Bounds on the spin states of a linear bridge between formally t₂g² and t₂g⁵ ions

The cluster has eight orbitals and 11 electrons, with model parameters in eV:
- ion A: orbitals xz, yz and xy at ε = −8, with xz raised by 1; U = 8, J = 1
- ligand L: orbitals x and y at ε = 0; no interaction
- ion B: orbitals xz, yz and xy at ε = −27; U = 8, J = 1
Each atom has Σ εᵢnᵢ + U Σ nᵢ↑nᵢ↓, plus Kanamori's (U − 5J/2)nᵢnⱼ − 2J Sᵢ·Sⱼ + J(c†ᵢ↑c†ᵢ↓cⱼ↓cⱼ↑ + h.c.) for each pair of its orbitals. The hopping −t Σσ (c†ᵢσ cⱼσ + h.c.) has t = 0.9 for A(xz)–L(x), A(yz)–L(y), B(xz)–L(x) and B(yz)–L(y).

E(S) is this finite model's lowest energy with total spin S, measured from −86 eV, the rounded minimum without hopping. Which spin is lowest, and how much of the Hilbert space does a proof need?

Bounds are rounded outwards (lower ones down, upper ones up, after a tiny safety margin that can shift even round values). Unless stated otherwise, differences and percentages come from the printed numbers.

Write n(s) for an atom with n electrons and spin s. The atomic multiplets used below are
- A: 2(1) at −11 and −10; 2(0) at −9 and −8; 3(3/2) at −8; 3(1/2) at −5.414, −5 and −2.586
- L: 0 for any filling
- B: 4(1) at −73; 4(0) at −71; 5(1/2) at −75; 6(0) at −72

Sort the states of spin S into classes by the multiplet on each atom. If a state's parts have lengths xₖ, then ⟨H⟩ ≥ Σ fₖxₖ² − 2Σ τₖₗxₖxₗ, where fₖ is class k's atomic energy and τₖₗ, for l < k, is the norm of the hopping between two classes. So this comparison matrix's lowest eigenvalue bounds E(S) from below. H also conserves the parity of the electron count in each of {A(xz), L(x), B(xz)}, {A(yz), L(y), B(yz)}, A(xy) and B(xy), so each parity sector can have its own matrix, and E(S) is at least the least of their bounds. Numerically a lowest state lies in (even, even, odd, even) for S = 1/2 and 3/2. There the matrix has 68 classes for S = 1/2 and 40 classes for S = 3/2, of which the table lists the main ones.

class | A L B | f | τ to earlier rows, S = 1/2 | τ to earlier rows, S = 3/2 | x² at the bound, S = 1/2 | true weight
1 | 2(1) 4(0) 5(1/2) | 0 | – | – | 0.533 | 0.785
2 | 2(1) 4(0) 5(1/2) | 1 | – | – | 0.115 | 0.004
3 | 2(0) 4(0) 5(1/2) | 2 | – | no such state | 0.023 | 0.00006
4 | 2(0) 4(0) 5(1/2) | 3 | – | no such state | 0.011 | 0.00002
5 | 2(1) 3(1/2) 6(0) | 3 | 0.900 to 1 | 0.900 to 1 | 0.053 | 0.073
6 | 3(3/2) 3(1/2) 5(1/2) | 3 | 1.04 to 1, 1.04 to 2 | 1.04 to 1, 1.04 to 2 | 0.123 | 0.086
7 | 2(1) 3(1/2) 6(0) | 4 | 0.900 to 2 | 0.900 to 2 | 0.013 | 0.002
8 | 3(3/2) 4(0) 4(1) | 5 | 1.27 to 6 | 1.27 to 6 | 0.006 | 0.003
9 | 3(1/2) 3(1/2) 5(1/2) | 5.586 | 0.831 to 1, 0.344 to 2, 0.831 to 3, 0.344 to 4 | 0.831 to 1, 0.344 to 2 | 0.028 | 0.017
10 | 3(1/2) 3(1/2) 5(1/2) | 6 | 0.735 to 1, 0.735 to 2, 1.27 to 3, 1.27 to 4 | 0.735 to 1, 0.735 to 2 | 0.045 | 0.011
11 | 3(3/2) 2(0) 6(0) | 6 | no such state | 0.636 to 5, 1.27 to 6, 0.636 to 7 | – | –
12 | 3(3/2) 2(1) 6(0) | 6 | 1.04 to 5, 1.27 to 6, 1.04 to 7 | 0.822 to 5, 1.27 to 6, 0.822 to 7 | 0.013 | 0.009
13 | 3(3/2) 4(0) 4(0) | 7 | no such state | 1.27 to 6 | – | –
14 | 3(1/2) 3(1/2) 5(1/2) | 8.414 | 0.344 to 1, 0.831 to 2, 0.344 to 3, 0.831 to 4 | 0.344 to 1, 0.831 to 2 | 0.008 | 0.001
the rest | … | … | … | … | 0.029 | 0.009

With their entries unrounded, the whole matrices' lowest eigenvalues are at least −1.230 and −1.154. Next, keep all states below a cut in f. Alone they give an upper bound. Keeping their coupling to the rest, whose own block is replaced by floors from its comparison matrix, gives a lower bound. For S = 1/2 the cuts keep 3, 15, 67, 199 and 288 of 1008 states. The last row is a verified diagonalization, and the others took 6.4 s in all.

method | E(1/2) | E(3/2)
classes by charge alone | ≥ −1.317 | ≥ −1.013
classes by multiplet | ≥ −1.378 | ≥ −1.234
classes by multiplet and parity | ≥ −1.230 | ≥ −1.154
cut at 1 eV | [−1.230, 0.001] | [−1.154, 0.001]
cut at 3 eV | [−1.230, 0.001] | [−1.154, 0.001]
cut at 6 eV | [−0.974, −0.642] | [−0.848, −0.638]
cut at 10 eV | [−0.849, −0.807] | [−0.801, −0.767]
cut at 16 eV | [−0.837, −0.821] | [−0.791, −0.777]
all states | [−0.8354, −0.8353] | [−0.7892, −0.7891]

For S = 1/2 the multiplet bound in the sector shown misses the last row's upper end by 0.3947 eV, or 47% of |E(1/2)|, which measures the gain from hopping. Making the true state's couplings between classes all negative accounts for 1% of the unrounded slack; that part is interference around loops of classes. Finer classes needn't help: for S = 1/2 and 3/2, splitting the charge classes by multiplet lowers the bound. The ground state is a doublet, as the same diagonalization puts the spins not shown at or above 1.97 eV, and the quartet is 46.1 to 46.3 meV higher. Given its upper bound, the rows down to the cut at 10 eV already exclude the other spin shown.

With every hopping scaled, the bound by multiplet and parity and a Lanczos vector give these brackets.

factor | E(1/2) | E(3/2) | width/|E(1/2)|
0.25 | [−0.0554, −0.0534] | [−0.0552, −0.0532] | 3.7%
0.5 | [−0.243, −0.212] | [−0.239, −0.209] | 15%
1.5 | [−3.065, −1.865] | [−2.720, −1.646] | 64%
2 | [−5.430, −3.264] | [−4.634, −2.702] | 66%